Moment hierarchy for the spin-1/2 XXZ model on the line graph of the hyperkagome lattice, J = (1, 1, 1), Δ = 0.5

Spins 1/2 with Pauli matrices X, Y, Z sit on the infinite line graph of the hyperkagome lattice (a site on each of its bonds, with two sites joined if those bonds meet). Its 3D cell has twelve sites (A1 to A12), and A7(0,0,−1) is A7 shifted by (0,0,−1) cells. Each cell's 36 bonds form three symmetry classes:
class 1, J₁ = 1: A1–A2, A1–A4, A2–A4, A3–A6, A3–A8, A5–A9, A5–A11, A6–A8, A7–A10, A7–A12, A9–A11, A10–A12 (making triangles)
class 2, J₂ = 1: A1–A3, A1–A7(0,0,−1), A2–A8, A2–A11, A3–A7, A4–A5, A4–A12(0,0,−1), A5–A12(0,−1,−1), A6–A9(−1,0,0), A6–A10, A8–A11(−1,0,0), A9–A10(0,−1,−1) (making chains)
class 3, J₃ = 1: A1–A8, A1–A12(0,0,−1), A2–A3, A2–A5, A3–A10, A4–A7(0,0,−1), A4–A11, A5–A10(0,−1,−1), A6–A7, A6–A11(−1,0,0), A8–A9(−1,0,0), A9–A12(0,−1,−1) (making chains)
H = Σ J (XᵢXⱼ + YᵢYⱼ + Δ ZᵢZⱼ) counts each bond once, with Δ = 0.5. Bound the ground-state energy per site, e.

Bounds and proved ranges are rounded outwards (lower ends down, upper ends up). Gaps and percentages come from the printed numbers.

Let t₁, t₂, t₃ be the means of ⟨XX + YY⟩ over each class and z₁, z₂, z₃ those of ⟨ZZ⟩ over each class. Then e = t₁ + t₂ + t₃ + 0.5 z₁ + 0.5 z₂ + 0.5 z₃. Averaged over spin rotations about z, a bond has ⟨XX⟩ = ⟨YY⟩ = t/2. Squares give a first bound. Products are symmetrized, so that anticommuting strings cancel, and a string outside H is bounded by ±1.
Call A1 site 0 and A2, A4, A3, A7(0,0,−1), A8, A12(0,0,−1) sites 1 to 6, with T₁ = X₀X₁+X₀X₂+Y₀Y₁+Y₀Y₂, T₂ = X₀X₃+X₀X₄+Y₀Y₃+Y₀Y₄, T₃ = X₀X₅+X₀X₆+Y₀Y₅+Y₀Y₆, T₄ = Z₀Z₁+Z₀Z₂, T₅ = Z₀Z₃+Z₀Z₄ and T₆ = Z₀Z₅+Z₀Z₆. For V = 6.92 + 0.91 T₁ + T₂ + T₃ + 0.56 T₄ + 0.62 T₅ + 0.62 T₆,
  0 ≤ V² = 47.8864 + 12.5944 T₁ + 13.84 T₂ + 13.84 T₃ + 7.7504 T₄ + 8.5808 T₅ + 8.5808 T₆ + 0.8281 T₁² + 1.82 T₁T₂ + 1.82 T₁T₃ + 1.0192 T₁T₄ + 1.1284 T₁T₅ + 1.1284 T₁T₆ + T₂² + 2T₂T₃ + 1.12 T₂T₄ + 1.24 T₂T₅ + 1.24 T₂T₆ + T₃² + 1.12 T₃T₄ + 1.24 T₃T₅ + 1.24 T₃T₆ + 0.3136 T₄² + 0.6944 T₄T₅ + 0.6944 T₄T₆ + 0.3844 T₅² + 0.7688 T₅T₆ + 0.3844 T₆².
On average T₁ = 2t₁, T₂ = 2t₂, T₃ = 2t₃, T₄ = 2z₁, T₅ = 2z₂, T₆ = 2z₃, T₁² = 4 + 2t₁ − 4z₁, T₁T₂ ≤ 4 + 2t₃, T₁T₃ ≤ 4 + 2t₂, T₁T₄ = −2t₁, T₁T₅ = 0, T₁T₆ = 0, T₂² ≤ 8 − 4z₂, T₂T₃ ≤ 4 + 2t₁, T₂T₄ = 0, T₂T₅ = −2t₂, T₂T₆ = 0, T₃² ≤ 8 − 4z₃, T₃T₄ = 0, T₃T₅ = 0, T₃T₆ = −2t₃, T₄² = 2 + 2z₁, T₄T₅ ≤ 2 + 2z₃, T₄T₆ ≤ 2 + 2z₂, T₅² ≤ 4, T₅T₆ ≤ 2 + 2z₁ and T₆² ≤ 4, so 28.8066 t₁ + 28.84 t₂ + 28.84 t₃ + 14.3532 z₁ + 14.5504 z₂ + 14.5504 z₃ ≥ −97.7764.
Multiplying by 0.03467 gives e ≥ −3.38991 + R, with the remainder R = 0.00128 t₁ + 0.00012 t₂ + 0.00012 t₃ + 0.00238 z₁ − 0.00447 z₂ − 0.00447 z₃ (rounded away from zero). Since t₁ ≥ −2, t₂ ≥ −2, t₃ ≥ −2, z₁ ≥ −1, z₂ ≤ 1 and z₃ ≤ 1, R ≥ −0.01436. So e ≥ −3.4043.

Any state bounds e from above. These repeat a unit along the given cell vectors, perhaps with commuting or disjoint gates on top, so that interval arithmetic can evaluate them on the infinite lattice.
optimized unit | repeated by | e ≤
twelve unentangled spins | (1,0,0) (0,1,0) (0,0,1) | −1 + 10⁻⁶
twelve spins with 36 commuting gates exp(−iθSᶻSᶻ), one a bond, in local axes | (1,0,0) (0,1,0) (0,0,1) | −1.4877
one 16-site and one 8-site cluster | (1,1,2) (1,0,0) (0,1,0) | −1.5260
one 12-site cluster joined by three 4-site gates | (1,0,0) (0,1,0) (0,0,1) | −1.5941

The matrix ⟨P†Q⟩ over any list of operators is positive semidefinite in every state. A ground state averaged over symmetries keeps its energy, so entries can be equated under translations and 24 point operations, and many vanish or coincide by spin symmetries and time reversal. Optimizing over the remaining entries, or moments, is a semidefinite program, whose dual certificate is verified in interval arithmetic. The list is centred on A1, with 1 included, and reach is the sum of an operator's sites' distances from the centre, in bonds. For example, with A1, A2, A3, A8 as sites 0 to 3, the matrix's real part includes
P \ Q | X₀ | X₁ | X₂ | iZ₀Y₂ | iZ₀Y₃
X₀ | 1 | (1/2)t₁ | (1/2)t₂ | (1/2)t₂ | (1/2)t₃
X₁ | (1/2)t₁ | 1 | (1/2)t₃ | 0 | 0
X₂ | (1/2)t₂ | (1/2)t₃ | 1 | −z₂ | 0
iZ₀Y₂ | (1/2)t₂ | 0 | −z₂ | 1 | (1/2)t₁
iZ₀Y₃ | (1/2)t₃ | 0 | 0 | (1/2)t₁ | 1

rung | operators added (how many) | moments | e ≥ | relative gap to −1.5941 | seconds
1 | X, Y, Z to reach 1 (21); H's own bond strings to reach 1 (18) | 14 | −1.9658 | 23% | <0.1
2 | X, Y, Z to reach 2 (57); H's own bond strings to reach 3 (87) | 383 | −1.9658 | 23% | 0.1
3 | other Pauli strings on bonds to reach 2 (78) | 461 | −1.9156 | 20% | 0.1
4 | products of spins two steps apart to reach 2 (180) | 1230 | −1.9118 | 20% | 0.8
5 | three-spin products to reach 2 (405) | 1230 | −1.8689 | 17% | 2
6 | X, Y, Z to reach 3 (132); H's own bond strings to reach 4 (126); other Pauli strings on bonds to reach 4 (252) | 4216 | −1.8459 | 16% | 18
Three-spin products live on connected triples.

Starting from rung 5's −1.8689, each group of operators is either dropped or extended by one shell, and the extensions' gains were used to choose rung 6:
operators | e ≥ if dropped | next reach (how many) | moments | e ≥ if extended
X, Y, Z | −1.8689 | 3 (132) | 2707 | −1.8641
H's own bond strings | −1.8742 | 4 (126) | 1813 | −1.8644
other Pauli strings on bonds | −1.8689 | 3 (174) | 1698 | −1.8561
products of spins two steps apart | −1.8720 | 3 (414) | 3174 | −1.8590
three-spin products | −1.9118 | not run | – | –
Dropping three-spin products costs most, 0.0429 or 16% of that rung's gap. Of the extensions that were run, that of other Pauli strings on bonds gains most, 0.0128 or 4.7% of that rung's gap. Adding other Pauli strings on bonds gained 0.0502 at first, but none of that is lost by dropping them now.

Rung 6 raises the −3.4043 worked out above to −1.8459, with a separate certificate that isn't printed. So −1.8459 ≤ e ≤ −1.5941, which is 0.5941 to 0.8459 below the unentangled state's −1. Diagonalizing 12 sites with periods (1,0,0) (0,1,0) (0,0,1) gives an uncertified −1.8064. Minimizing and maximizing a mean under rung 5 and e ≤ −1.5941 bounds it too.
symmetry-averaged mean | rung 6, uncertified | best trial state | proved range
t₁ | −0.221 | −0.552 | −0.667 to 0.872
t₂ | −0.646 | −0.398 | −1.363 to 0.473
t₃ | −0.646 | −0.373 | not run
z₁ | −0.105 | −0.241 | not run
z₂ | −0.280 | −0.156 | not run
z₃ | −0.280 | −0.147 | −0.795 to 0.317
XX on A1–A5 (2 steps) | 0.068 | not run | −0.420 to 0.309
XX on A1–A9(−1,0,0) (2 steps) | 0.082 | not run | −0.541 to 0.591
XX on A1–A9 (3 steps) | −0.031 | not run | −0.810 to 0.803
XX on A1–A5(−1,0,0) (3 steps) | −0.020 | not run | not run
XX on A1–A3(1,0,0) (4 steps) | 0.034 | not run | not run

At other values of Δ, rung 5 and a state with commuting gates, its repeating unit and angles chosen afresh for each row, give these bounds, beside some of the rung's uncertified means:
Δ | e ≥ | e ≤ | relative gap | z₁ | z₂ | z₃ | XX on A1–A5
−0.1 | −1.5020 | −1.2574 | 19% | −0.04 | −0.24 | −0.24 | 0.06
0.1 | −1.6121 | −1.3268 | 22% | −0.05 | −0.27 | −0.27 | 0.05
0.3 | −1.7361 | −1.4039 | 24% | −0.06 | −0.29 | −0.29 | 0.04
0.7 | −2.0082 | −1.5766 | 27% | −0.07 | −0.32 | −0.32 | 0.04
0.9 | −2.1525 | −1.6696 | 29% | −0.07 | −0.33 | −0.33 | 0.04
1.3 | −2.4528 | −1.9456 | 26% | −0.07 | −0.35 | −0.35 | 0.04